Bounds along a uniform stretch of BeHeH⁵⁺ (isosceles triangle with apex angle 120°)

Two electrons move in the continuum around fixed nuclei: Be and He are each a distance R from H, at an angle of 120°. In atomic units Ĥ = h₁ + h₂ + 1/r₁₂ + 10.6188…/R, with h = −∇²/2 − 4/r_Be − 1/r_H − 2/r_He, and the last term of Ĥ is the Coulomb energy among the centres. The point group is Cs, with Be at (0.62, 0, 0)R, H at (−0.29, −0.40, 0)R and He at (−1.10, 0.20, 0)R. Enclose the lowest singlet and triplet at R = 0.6, 1 and 2, and the two-electron levels between those sizes.

Bounds are rounded outwards (lower ones down, upper ones up), with a²L rounded down and the tangents' coefficients up. Gaps come from the printed numbers.

Certified lower bounds on the lowest few levels of h are:

R | 1a′ | 2a′ | 3a′ | 4a′ | 1a″
0.6 | −11.734 | −7.002 | −4.811 | −3.963 | −4.660
1 | −10.192 | −5.697 | −4.178 | −3.683 | −3.920
2 | −9.090 | −3.789 | −3.482 | −3.063 | −3.049

The electrons' repulsion is positive, so filling those levels gives a lower bound, called bare. Bazley's bound restores part of the repulsion, by the Cauchy–Schwarz inequality 1/r₁₂ ≥ (Q r₁₂ Q)⁻¹ on a set Q of orbital pairs. Correlated Gaussians give the upper bound. If that lies below Bazley's bound ρ on the next level of the same symmetry (or a later one, if several are treated together), their residual, weighted by the inverse kinetic energy, gives a third lower bound (Temple and Lehmann). The lowest singlet has no node and so is totally symmetric, while for other spins the lower bounds are taken over every symmetry and Gaussians are tried in the likeliest. The leading configurations' weights are uncertified. These first tables omit the Coulomb energy among the centres, and give in brackets the gap to the upper bound as a share of the trial function's mean electron repulsion W.

R | lowest singlet found | W | bare | Bazley | ρ | best enclosure
0.6 | ¹A′ (1a′)² 97% | 2.135 | −23.468 | −21.363 (10%) | −17.446 | [−21.1462850, −21.1462271] (0.0027%)
1 | ¹A′ (1a′)² 97% | 2.157 | −20.384 | −18.275 (11%) | −15.083 | [−18.0438303, −18.0438099] (0.00095%)
2 | ¹A′ (1a′)² 98% | 2.189 | −18.180 | −16.054 (11%) | −12.52 | [−15.8149232, −15.8149058] (0.00079%)

R | lowest triplet found | W | bare | Bazley | ρ | best enclosure
0.6 | ³A′ 1a′ 2a′ over 99% | 1.028 | −18.736 | −17.711 (4.9%) | −15.524 | [−17.660577, −17.660339] (0.023%)
1 | ³A′ 1a′ 2a′ 98% | 0.717 | −15.889 | −15.152 (3.2%) | −13.533 | [−15.129539, −15.129357] (0.025%)
2 | ³A′ 1a′ 2a′ 89%, 1a′ 3a′ 10% | 0.325 | −12.879 | −12.522 (5.0%) | −11.955 | [−12.505951, −12.505603] (0.11%)

R | triplet − singlet with Bazley's bounds | with the best
0.6 | [3.4352271, 3.702661] | [3.4856501, 3.4859460]
1 | [2.8918099, 3.145643] | [2.9142709, 2.9144733]
2 | [3.2929058, 3.548397] | [3.3089548, 3.3093202]

Scaling lengths by R turns R²Ĥ into a kinetic energy plus R times a fixed potential, so for the total energy R²E is concave. At each size a, adding the centres' unrounded energy gives totals L ≤ E ≤ U. Chords of a²L bound R²E from below, and the trial function, of kinetic energy T, gives the tangent a²T + a(U − T)R from above. U is raised by 0.0001, which covers the rounding of T for R ≥ a/2.

a | singlet [L, U] | T | a²L | tangent | halfway to the next size
0.6 | [−3.4483, −3.4481] | 13.4881 | −1.2414 | 4.8558 − 10.1617R | E(0.8) ∈ [−6.8, −5.1]
1 | [−7.4251, −7.4249] | 13.4538 | −7.4251 | 13.4538 − 20.8787R | E(1.5) ∈ [−11.0, −7.9]
2 | [−10.5056, −10.5054] | 13.6406 | −42.0224 | 54.5624 − 48.2920R | —

a | triplet [L, U] | T | a²L | tangent | halfway to the next size
0.6 | [0.0374, 0.0378] | 12.5875 | 0.0134 | 4.5315 − 7.5298R | E(0.8) ∈ [−3.6, −2.3]
1 | [−4.5108, −4.5104] | 10.4783 | −4.5108 | 10.4783 − 14.9887R | E(1.5) ∈ [−7.4, −5.3]
2 | [−7.1966, −7.1961] | 9.7804 | −28.7864 | 39.1216 − 33.9530R | —